Making a bootstrap see the offset charge of a loop of four Josephson junctions

Superconducting islands 1, 2 and 3 and the ground, 0, are joined by the junctions 1–0, 1–2, 2–3 and 3–0. A junction of the default area, 1, has capacitance C and Josephson energy 1, in units of e²/2C. H = 4(n − g)ᵀc⁻¹(n − g) + V, where c is the capacitance matrix in units of C, nⱼ = −i ∂/∂φⱼ counts Cooper pairs, with no cut-off, the offset charges are g = (0.3, 0.25, 0), and
  V = −cos φ₁ − cos φ₃ − cos(φ₁ − φ₂) − cos(φ₂ − φ₃).
Bound the ground energy E₀.

Bounds, including those on the charging energy, ε and the shift, are rounded outwards (lower ones down, upper ones up). Gaps and percentages come from the printed numbers.

Here c = [2, −1, 0; −1, 2, −1; 0, −1, 2], so the charging energy at g = 0 is 3n₁² + 4n₁n₂ + 2n₁n₃ + 4n₂² + 4n₂n₃ + 3n₃². With the offsets it is 3n₁² + 4n₁n₂ + 2n₁n₃ + 4n₂² + 4n₂n₃ + 3n₃² − 2.8n₁ − 3.2n₂ − 1.6n₃ + 0.82. With uⱼ = exp(iφⱼ), n − g has the same commutators as n, so squares alone can't prove more than the ground energy at g = 0. But charges are integers, which makes each of these products P nonnegative:
  n₁(n₁ − 1), n₂(n₂ − 1), n₃(n₃ − 1), (n₁ + n₂)(n₁ + n₂ − 1), (n₁ + n₃)(n₁ + n₃ − 1), (n₂ + n₃)(n₂ + n₃ − 1), (n₁ − n₃)(n₁ − n₃ − 1), (n₁ − n₂)(n₁ − n₂ − 1), (n₂ − n₃)(n₂ − n₃ − 1), (n₁ + n₂ + n₃)(n₁ + n₂ + n₃ − 1)

Subtracting
  0.2n₁(n₁ − 1) + 0.1n₂(n₂ − 1) + 0.8(n₁ + n₂)(n₁ + n₂ − 1) + 0.1(n₂ + n₃)(n₂ + n₃ − 1) + 0.8(n₁ + n₂ + n₃)(n₁ + n₂ + n₃ − 1)
leaves the charging energy 1.2n₁² + 0.8n₁n₂ + 0.4n₁n₃ + 2.2n₂² + 2.2n₂n₃ + 2.1n₃² − n₁ − 1.4n₂ − 0.7n₃ + 0.82, which is at least 0.474 for all real n. Its offset can only raise the energy, so E₀ ≥ 0.474 + min ε, where ε is the local energy of any exp F under 1.2n₁² + 0.8n₁n₂ + 0.4n₁n₃ + 2.2n₂² + 2.2n₂n₃ + 2.1n₃² + V. Take
  F = 0.43 cos φ₁ + 0.32 cos φ₃ + 0.28 cos(φ₁ − φ₂) + 0.32 cos(φ₂ − φ₃)
  ∂₁F = −0.43 sin φ₁ − 0.28 sin(φ₁ − φ₂)
  ∂₂F = 0.28 sin(φ₁ − φ₂) − 0.32 sin(φ₂ − φ₃)
  ∂₃F = −0.32 sin φ₃ + 0.32 sin(φ₂ − φ₃)
  ε = −0.4279 − 0.484 cos φ₁ − 0.19872 cos φ₂ − 0.328 cos φ₃ + 0.11094 cos 2φ₁ + 0.02752 cos(φ₁ + φ₃) − 0.10816 cos(φ₁ − φ₃) − 0.272 cos(φ₁ − φ₂) − 0.328 cos(φ₂ − φ₃) + 0.10752 cos 2φ₃ + 0.09632 cos(2φ₁ − φ₂) + 0.02752 cos(φ₁ + φ₂ − φ₃) − 0.10816 cos(φ₁ − φ₂ + φ₃) + 0.08064 cos(φ₁ − φ₂ − φ₃) + 0.1024 cos(φ₂ − 2φ₃) + 0.10192 cos(2φ₁ − 2φ₂) + 0.08064 cos(φ₁ − 2φ₂ + φ₃) + 0.10752 cos(2φ₂ − 2φ₃)
A sum of squares proves ε ≥ −1.67, so E₀ ≥ −1.196. On the charge states (−1, 1, 0), (0, 0, 0), (0, 0, 1), (0, 1, −1), (0, 1, 0), (1, 0, 0),
  H = [3.42, −0.5, 0, 0, −0.5, 0; −0.5, 0.82, −0.5, −0.5, 0, −0.5; 0, −0.5, 2.22, 0, −0.5, 0; 0, −0.5, 0, 2.22, −0.5, 0; −0.5, 0, −0.5, −0.5, 1.62, −0.5; 0, −0.5, 0, 0, −0.5, 1.02],
and the vector (0.22, 1, 0.34, 0.34, 0.51, 0.74) gives E₀ ≤ 0.01.

Level L imposes ⟨O†O⟩ ≥ 0 on products of up to L of V's exponentials, or up to L − 1 and one charge, and ⟨O†PO⟩ ≥ 0 on products of up to L − 1. The duals are checked exactly. The gap is the distance to the best upper bound, relative to the shift E₀(g) − E₀(0) ≈ 0.334.

L | free moments | lower bound without P | with P | gap | seconds
1 | 38 | −1.26 | −1.10 | 2.2 | 0.04
2 | 340 | −0.7480 | −0.4355 | 0.20 | 9

A trial state with all |nⱼ| ≤ 9 gives E₀ ≤ −0.370. At g = 0, the last bound without P and a similar trial state put E₀(0) in [−0.7480, −0.7040], so the shift lies in [0.268, 0.378]. At level 2 the heaviest term with P is about 0.64 O†PO, with P = (n₁ + n₂ + n₃)(n₁ + n₂ + n₃ − 1) and O ≈ 1 − 0.1u₁ − 0.1u₃ − 0.1u₃⁻¹ − 0.1u₁⁻¹ + 0.1u₂⁻¹u₃ + 0.1u₁⁻¹u₂, rounded to tenths and without any smaller terms.

kept at level 2 (selected cases) | lower bound | part of the full gain
no P | −0.7480 | 0%
only ⟨P⟩ ≥ 0 | −0.6595 | 28.3%
only single islands' P | −0.5859 | 51.9%
only P = n₁(n₁ − 1) | −0.6554 | 29.6%
only P = n₂(n₂ − 1) | −0.6826 | 20.9%
only P = n₃(n₃ − 1) | −0.7480 | 0%
only P = (n₁ + n₂)(n₁ + n₂ − 1) | −0.5874 | 51.4%
only P = (n₁ + n₃)(n₁ + n₃ − 1) | −0.7265 | 6.9%
only P = (n₂ + n₃)(n₂ + n₃ − 1) | −0.6826 | 20.9%
only P = (n₁ + n₂ + n₃)(n₁ + n₂ + n₃ − 1) | −0.5874 | 51.4%
everything | −0.4355 | 100%

The last optimum without P has ⟨n⟩ = g, and its least ⟨P⟩ is ⟨(n₁ + n₂ + n₃)(n₁ + n₂ + n₃ − 1)⟩ = −0.11, which no integer charge allows.

As the first offset varies, with the products P shifted to follow it:

g₁ | E₀, from level 2 and a trial state
0 | [−0.617, −0.550]
0.2 | [−0.482, −0.412]
0.4 | [−0.449, −0.383]
0.6 | [−0.581, −0.515]
0.8 | [−0.658, −0.599]